Four strictly correlated electrons in a dome-shaped cloud

In continuous three-dimensional space, four electrons have a density ρ ∝ (1 − r²/4) for r < 2. Pairs at distance d repel with w = 1/d. V is the least mean repulsion of any plan, a joint distribution of the 4 positions with density ρ.

Bounds on V are rounded outwards (lower ones down, upper ones up), and percentages come from the printed numbers.

A first bound uses only ∫r²ρ = 4·(12/7) = 48/7. As Σ_{i<j} d² = 4Σ|r_i|² − |Σr_i|², the mean d² of the 6 pairs is at most (2/3)·(48/7) ≈ 4.57, and since w is falling and convex in d², V is at least 6 times w at that d²: V ≥ 2.80.

Upper bounds. The mean number N(r) within r is 1, 2, … at r = 0.977, 1.29, 1.56. Cut ρ into 1600 thin shells of equal weight, deal them into 400 equally likely configurations, optimize each one's angles and rotate it at random. Placing electrons at N(r) = t, 1 + t, 2 + t, … for 0 < t < 1 gives V ≤ 2.999489, the zigzag t, 2 − t, 2 + t, 4 − t gives 2.973794, and annealing the deal gives 2.969447 (3 s).

Lower bounds. Suppose w ≥ g = u(r) + u(r′) + Σ_{l≤L} K_l(r, r′) P_l(cos θ) at all radii and mutual angles θ, where each kernel K_l is positive semidefinite. Summed over all pairs and self-pairs, its term is a sum of squared multipole moments, which average at least those of ρ (zero for l > 0). So V ≥ 3∫ρu + ½∬ρρK₀ − ½Σ∫ρK_l(r, r). A semidefinite program finds g in 16 radial splines, and interval arithmetic checks it everywhere, lowering it slightly where needed. Gaps to the best plan are relative to its repulsion:
L | unknowns | V ≥ | gap | time | g at r = r′ = 1.3
0 | 136 | 2.478654 | 17% | 5 s | 0.385
1 | 272 | 2.969228 | 0.0074% | 6 s | 0.531 + 0.179 cos θ
2 | 408 | no gain | 0.0074% | 7 s | 0.531 + 0.179 cos θ
3 | 544 | no gain | 0.0074% | 7 s | 0.531 + 0.180 cos θ
Terms of g under 0.0005 in size are left out.

So 2.969228 ≤ V ≤ 2.969447. What follows is uncertified.

The bound's derivative approximates the Kantorovich potential v = δV/δρ; a trap −v would balance the repulsion. The last three columns are averages over the best plan, for an electron at r and for the count within r:
r | N(r) | ρ | v − v(1.8) | r² × outward force | distance to nearest neighbour | count's variance
0.55 | 0.20 | 0.28 | 0.774 | 0.18 | 1.7 | 0.16
0.81 | 0.60 | 0.25 | 0.610 | 0.44 | 1.7 | 0.24
0.98 | 1.01 | 0.23 | 0.496 | 0.65 | 1.7 | 0.07
1.1 | 1.36 | 0.21 | 0.415 | 0.80 | 1.7 | 0.34
1.2 | 1.69 | 0.19 | 0.350 | 0.93 | 1.7 | 0.64
1.3 | 2.05 | 0.17 | 0.286 | 1.06 | 1.8 | 0.93
1.4 | 2.42 | 0.15 | 0.224 | 1.19 | 1.7 | 0.77
1.6 | 3.15 | 0.11 | 0.107 | 1.43 | 1.8 | 0.45
1.7 | 3.48 | 0.083 | 0.0522 | 1.54 | 1.9 | 0.28
1.8 | 3.75 | 0.057 | 0 | 1.65 | 2.2 | 0.19

How closely the rounded series for g follow w at r = r′ = 1.3:
θ | w | L = 1
15° | 2.947 | 0.704
30° | 1.486 | 0.686
45° | 1.005 | 0.658
60° | 0.769 | 0.621
75° | 0.632 | 0.577
90° | 0.544 | 0.531
105° | 0.485 | 0.485
120° | 0.444 | 0.442
150° | 0.398 | 0.376
180° | 0.385 | 0.352

Each program's dual is a relaxed pair distribution. In any plan 4 + 2⟨Σ_{i<j} P_l(cos θ)⟩ is a mean square, but these distributions need to keep it nonnegative only for l ≤ L:
l | L = 1 | plan
1 | 0.04 | 0.04
2 | 0.1 | 0.05
3 | 9 | 9
4 | 4 | 4
5 | 0.4 | 0.3
6 | 6 | 6

Some of the plan's configurations, as radii and angles from the outermost, with their repulsion before rounding:
1.6 at 0°, 1.6 at 111°, 1.5 at 111°, 0.44 at 107°: repulsion 2.89
1.7 at 0°, 1.3 at 109°, 1.3 at 109°, 0.64 at 103°: repulsion 2.97
1.7 at 0°, 1.3 at 108°, 1.2 at 107°, 0.76 at 103°: repulsion 3.01
1.8 at 0°, 1.3 at 108°, 1.0 at 105°, 0.86 at 103°: repulsion 3.00
1.8 at 0°, 1.2 at 107°, 0.99 at 104°, 0.94 at 103°: repulsion 3.00